Temple's bound with a proved gap for an acyclic C₇H₉ non-Kekulé triradical in the Hubbard model

The molecule is C₇H₉, with the SMILES [CH2]C(=C)C=C([CH2])[CH2]. Its seven carbons, numbered in that order, have one π orbital each, and the six bonds are 1–2–3, 4–5–6, 2–4 and 5–7. The Hamiltonian is H = −t Σ hᵢⱼ + U Σ nᵢ↑nᵢ↓, where hᵢⱼ = Σσ (c†ᵢσ cⱼσ + h.c.) hops along a bond. Here t = 1 and U = 1, so energies are in units of t.

With seven π electrons and total spin 1/2, this finite lattice model has 784 multiplets, with energies E₀ ≤ E₁ ≤ …. We bound E₀ from both sides, using only products of the Hamiltonian with vectors.

Bounds are rounded outwards: lower ones (including Temple's ρ) down, and upper ones (the mean energies) up. Differences and percentages come from the printed numbers.

Temple's inequality says that a state with mean energy m and variance σ² gives E₀ ≥ m − σ²/(ρ − m), provided that m < ρ ≤ E₁. It follows from ⟨(H − E₀)(H − ρ)⟩ ≥ 0. A Ritz value for E₁ is an upper bound, so it can't serve as ρ. But the repulsion is positive, so no level Eⱼ falls as U grows, and at U = 0 all are known. The Hückel levels are ±2, ±1.414 and 0 (three times). Listing their occupations from the lowest up, the free doublets begin:

level | occupations | energy
E₀–E₇ | 22111, 2212, 22102, … | −6.828
E₈–E₂₅ | 221101, 221011, 220111, … | −5.414
E₂₆–E₄₃ | 2211001, 2210101, 2201101, … | −4.828

The free E₁ gives ρ = −6.829, but at U = 1 the best trial state has m = −5.545037, which is above it. So start from E₂₆ ≥ −4.829 and raise U in steps, with the start and the steps planned from the numerical low spectrum up to the final U. Eⱼ ≥ x means that at most j levels lie below x, so finding i of them in a window under x leaves at most j − i below the window, there and at all larger U. Residuals verify each value to 10⁻⁴ (0.01 s in all, without the planning).

U | known | eigenvalues found below that | conclusion
0.2 | E₂₆ ≥ −4.829 | −4.9442, −4.9976, −5.0228, −5.0243, −5.0288, −5.0288, −5.0480, −5.0488, −5.0542, −5.0542, −5.0733, −5.0825, −5.0825, −5.0972, −5.1001, −5.1042, −5.1042, −5.1243 | E₈ ≥ −5.125
0.9 | E₈ ≥ −5.125 | −5.1985, −5.2174, −5.2174, −5.2240 | E₄ ≥ −5.225
1 | E₄ ≥ −5.225 | −5.3452, −5.3650, −5.3650 | E₁ ≥ −5.366

So ρ = −5.366 is valid at U = 1, whereas such a chain from E₈ is estimated to end near −5.56. The trial states are Lanczos vectors grown from the best combination of the eight lowest free doublets, which has Σ⟨nᵢ↑nᵢ↓⟩ = 1.422, and so m ≈ −6.828 + 1×1.422. The tridiagonal matrix begins with −5.41, −0.85, −0.23, 2.87, 2.99 on its diagonal and 0.69, 2.31, 2.35, 4.19 beside it. Lehmann's bound is Temple's for the vector of the same Krylov space that makes it highest. Widths are shares of the 0.138 that m gains in all.

Lanczos steps | m ≥ E₀ | σ² | ρ − m | Temple | width | Lehmann | width
0 | −5.40655 | 0.482 | 0.04055 | −17.3 | 8618% | −17.3 | 8618%
1 | −5.510 | 0.116 | 0.144 | −6.32 | 587% | −6.18 | 486%
2 | −5.5374 | 0.0356 | 0.1714 | −5.75 | 154% | −5.69 | 111%
3 | −5.5424 | 0.0123 | 0.1764 | −5.613 | 51% | −5.590 | 34%
4 | −5.544 | 0.00303 | 0.178 | −5.562 | 13% | −5.557 | 9.4%
6 | −5.54501 | 0.000083 | 0.17901 | −5.54548 | 0.34% | −5.54538 | 0.27%
8 | −5.545037 | 0.0000054 | 0.179037 | −5.545068 | 0.022% | −5.545061 | 0.017%

Taking E₀ ≈ −5.545037, after two steps the upper bound is off by 0.0076 and Temple's by 0.20. The inequality allows the admixed states to sit at ρ, 0.179 above E₀, while their typical excitation energy σ²/(m − E₀) is 0.0356/0.0076 ≈ 4.7. Temple's last bound is −5.545068, and Lehmann's best gives −5.545061 ≤ E₀ ≤ −5.545037. This doublet is nondegenerate, with the next at least 0.179037 higher.